Is the CCSD density matrix that of any state? Chlorine azide (ClNNN) with N1–Cl at 2.1 Å, (8e, 8o)

The model geometry is planar Cs, with these bond lengths in Å: N1–Cl 1.71; N1–N2 1.23; N2–N3 1.13. Angles: N1–N2–N3 180°, Cl–N1–N2 116°. From there N1–Cl is set to 2.1 Å, the pieces moving rigidly. H is the Coulomb Hamiltonian of 8 electrons in the 8 natural orbitals of a ¹A′ CASSCF/cc-pVDZ solution, with 15 inner orbitals (12 a′, 3 a″) kept full. This finite model is defined by its integrals in double precision, and its lower bounds say nothing about the continuum.

Orbitals (Cs labels; main atomic weights):
1 (a′): σ(N1–N2); N1 2p 48%, N2 2p 31%
2 (a′): in-plane π(N–N); N2 2p 56%, N3 2p 26%
3 (a″): nonbonding π; N1 2p 58%, N3 2p 40%
4 (a′): σ(N1–Cl); Cl 3p 47%, N1 2p 33%
5 (a′): σ*(N1–Cl); Cl 3p 44%, N1 2p 29%
6 (a″): π*(N–N); N2 2p 38%, N3 2p 31%
7 (a′): in-plane π*(N–N); N2 2p 37%, N3 2p 36%
8 (a′): σ*(N1–N2); N1 2p 41%, N2 2s 29%

The determinant Φ with occupations |22220000⟩ lies at −622.6805 hartree. E is H's lowest singlet eigenvalue, in millihartree (mEh) from there, and −E will be called the correlation energy. Which positivity conditions do the CCSD moments break, and does that take the CCSD energy below E?

Energy bounds are rounded outwards (lower ones down, upper ones up), and the Hartree–Fock, MP2, CCSD and CCSD(T) energies towards E. The bounds' gaps, and the percentages that follow, come from the printed numbers.

⟨H⟩ is linear in the one- and two-electron density matrices (the moments), so its minimum under conditions that every state obeys is a lower bound, here certified in interval arithmetic. The minimizing moments are called the optimum. With annihilators a, occupations n = a†a and their total N, ⟨B†B⟩ ≥ 0 for any linear combination B of monomials aa (D), a†a† (Q) or a†a (G). For aaa (T1) or a†aa (T2), the three-electron terms cancel in ⟨B†B + BB†⟩ ≥ 0. The moments are spin-invariant, and obey the sum rules ⟨X(N − 8)⟩ = ⟨XS_z⟩ = 0 for X = 1 or a†a.

Full CI (924 ¹A′ functions) gives a state Ψ with the leading weights |22220000⟩ 0.831, |22202000⟩ 0.078, |22020200⟩ 0.020, |21211010⟩ 0.015, |22110110⟩ 0.0087, |20220020⟩ 0.0076. Ψ proves E ≤ −172.850 and is numerically exact, so a lower bound's gap to that is its own slack. MP2, CCSD (iterated from the CISD amplitudes) and CCSD(T) are floating-point values for the same H, on the restricted Hartree–Fock solution that Φ relaxes to. Its HOMO–LUMO gap is 0.42 hartree. In mEh from Φ, it lies at −1.601, MP2 at −137.174, CCSD at −167.956 and CCSD(T) at −171.702.

The CCSD moments are symmetrized matrix elements between its left (Λ) and right states. They obey the sum rules and give its energy, but since the two states differ, squares need not be positive. Like the optima, they are uncertified. In this selection, n with no arrow counts both spins, and S is an orbital's spin.
rounded mean of | Ψ | CCSD | DQG+T1+T2 | DQG
n₁ | 1.979 | 1.980 | 1.978 | 1.971
n₂ | 1.941 | 1.942 | 1.939 | 1.930
n₃ | 1.925 | 1.932 | 1.921 | 1.902
n₄ | 1.797 | 1.817 | 1.794 | 1.783
n₅ | 0.202 | 0.183 | 0.205 | 0.223
n₆ | 0.074 | 0.067 | 0.078 | 0.090
n₇ | 0.061 | 0.059 | 0.063 | 0.071
n₈ | 0.021 | 0.020 | 0.021 | 0.028
a†₅↑a†₅↓a₄↓a₄↑ | −0.269 | −0.257 | −0.270 | −0.279
a†₆↑a†₆↓a₃↓a₃↑ | −0.151 | −0.150 | −0.153 | −0.154
a†₇↑a†₇↓a₂↓a₂↑ | −0.093 | −0.096 | −0.094 | −0.127
S₃·S₆ | −0.016 | −0.014 | −0.016 | −0.022
S₄·S₇ | −0.014 | −0.014 | −0.015 | −0.016

An eigenvalue is the least value of a condition's mean square over B with coefficients of norm 1. For the CCSD moments:
condition | eigenvalue | its operator B
D | −0.00048 | 0.58 a₇↓a₇↑ − 0.51 a₇↓a₅↑ + 0.51 a₇↑a₅↓ − 0.30 a₆↓a₆↑ + 0.18 a₅↓a₅↑ + …
Q | −0.00043 | 0.58 a†₂↑a†₄↓ − 0.58 a†₂↓a†₄↑ + 0.53 a†₂↑a†₂↓ − 0.16 a†₃↑a†₃↓ + 0.13 a†₄↑a†₄↓ + …
G | −0.00048 | 0.44 a†₃↑a₆↑ − 0.44 a†₃↓a₆↓ + 0.37 a†₄↑a₇↑ − 0.37 a†₄↓a₇↓ − 0.35 a†₂↑a₅↑ + …
T1 | above −10⁻⁵ | –
T2 | −0.0012 | 0.48 n₅↑a₄↑ + 0.45 n₅↓a₄↑ − 0.33 a†₄↓a₅↓a₅↑ + 0.26 n₇↑a₄↑ − 0.25 n₄↓a₄↑ + …

CCSD violates D, for example on orbitals 3 [nonbonding π] and 6 [π*(N–N)]. Take B₁ = a₃↓a₃↑ and B₂ = a₆↓a₆↑.
rounded mean of | Ψ | CCSD
B₁†B₁ = n₃↑n₃↓ | 0.95068 | 0.95575
B₂†B₂ = n₆↑n₆↓ | 0.02514 | 0.02337
B₁†B₂ = a†₃↑a†₃↓a₆↓a₆↑ | −0.15145 | −0.14979
In the last column the cross term's size exceeds the Cauchy–Schwarz limit √(0.95575×0.02337) = 0.14945. For B = 2B₁ + 13B₂, ⟨B†B⟩ = 4×0.95575 + 169×0.02337 − 52×0.14979 = −0.01655, against 0.17598 in Ψ.

CCSD violates Q, for example on orbitals 2 [in-plane π(N–N)], 4 [σ(N1–Cl)], 5 [σ*(N1–Cl)] and 7 [in-plane π*(N–N)]. Take B₁ = a†₅↑a†₇↑ and B₂ = a†₂↑a†₄↑.
rounded mean of | Ψ | CCSD
B₁†B₁ = (1−n₅↑)(1−n₇↑) = 1 − n₅↑ − n₇↑ + n₅↑n₇↑ | 0.87152 | 0.88027
B₂†B₂ = (1−n₂↑)(1−n₄↑) = 1 − n₂↑ − n₄↑ + n₂↑n₄↑ | 0.00303 | 0.00111
B₁†B₂ = a₇↑a₅↑a†₂↑a†₄↑ = a†₂↑a†₄↑a₇↑a₅↑ | 0.03163 | 0.03257
In the last column the cross term's size exceeds the Cauchy–Schwarz limit √(0.88027×0.00111) = 0.03126. For B = B₁ − 23B₂, ⟨B†B⟩ = 0.88027 + 529×0.00111 − 46×0.03257 = −0.03076, against 1.01941 in Ψ.

CCSD violates G, for example on orbitals 3 [nonbonding π], 4 [σ(N1–Cl)], 6 [π*(N–N)] and 7 [in-plane π*(N–N)]. Take B₁ = a†₆↑a₃↓, B₂ = a†₃↑a₆↓ and B₃ = a†₄↑a₇↓.
rounded mean of | Ψ | CCSD
B₁†B₁ = n₃↓(1−n₆↑) = n₃↓ − n₃↓n₆↑ | 0.95106 | 0.95608
B₂†B₂ = (1−n₃↑)n₆↓ = n₆↓ − n₃↑n₆↓ | 0.02552 | 0.02369
B₃†B₃ = (1−n₄↑)n₇↓ = n₇↓ − n₄↑n₇↓ | 0.00684 | 0.00438
B₁†B₂ = a†₃↓a₆↑a†₃↑a₆↓ = −a†₃↑a†₃↓a₆↓a₆↑ | 0.15145 | 0.14979
B₁†B₃ = a†₃↓a₆↑a†₄↑a₇↓ = a†₃↓a†₄↑a₇↓a₆↑ | −0.01297 | −0.01230
B₂†B₃ = a†₆↓a₃↑a†₄↑a₇↓ = −a†₄↑a†₆↓a₇↓a₃↑ | −0.00328 | −0.00325
For B = 2B₁ − 13B₂ − 4B₃, the last column gives ⟨B†B⟩ = 4×0.95608 + 169×0.02369 + 16×0.00438 − 52×0.14979 + 16×0.01230 − 104×0.00325 = −0.03227, against 0.21756 in Ψ.

The lower bounds L are:
conditions | L | gap over −E | seconds
DQ | −1487.010 | 760% | 0.1
DQG | −197.879 | 14% | 0.2
DQG+T1 | −182.545 | 5.6% | 0.6
DQG+T1+T2 | −174.555 | 0.99% | 4.4
Each comes with an identity ⟨H⟩ − L = a sum of squares, which holds for any moments that obey the sum rules. Split by condition, the certificates found give, in mEh:
certificate | moments | D | Q | G | T1 | T2 | rounding | ⟨H⟩ − L
DQ | Ψ | 675.432 | 638.727 | – | – | – | 0.001 | 1314.160
DQ | CCSD | 680.105 | 638.950 | – | – | – | −0.001 | 1319.054
DQG | Ψ | 2.398 | 2.340 | 20.290 | – | – | 0.001 | 25.029
DQG | CCSD | 2.407 | 2.426 | 25.090 | – | – | 0.000 | 29.923
DQG+T1 | Ψ | 0.762 | 0.397 | 4.030 | 4.505 | – | 0.001 | 9.695
DQG+T1 | CCSD | 0.523 | 0.647 | 8.298 | 5.121 | – | 0.000 | 14.589
DQG+T1+T2 | Ψ | 0.016 | 0.020 | 0.683 | 0.005 | 0.979 | 0.002 | 1.705
DQG+T1+T2 | CCSD | 0.015 | 0.041 | 2.697 | 0.005 | 3.841 | 0.000 | 6.599

CCSD is at least 4.894 mEh above E (about 2.8% of −E), although no state has its moments. CCSD(T) is at least 1.148 mEh above E (about 0.66% of −E). MP2 is at least 35.676 mEh above E (about 21% of −E).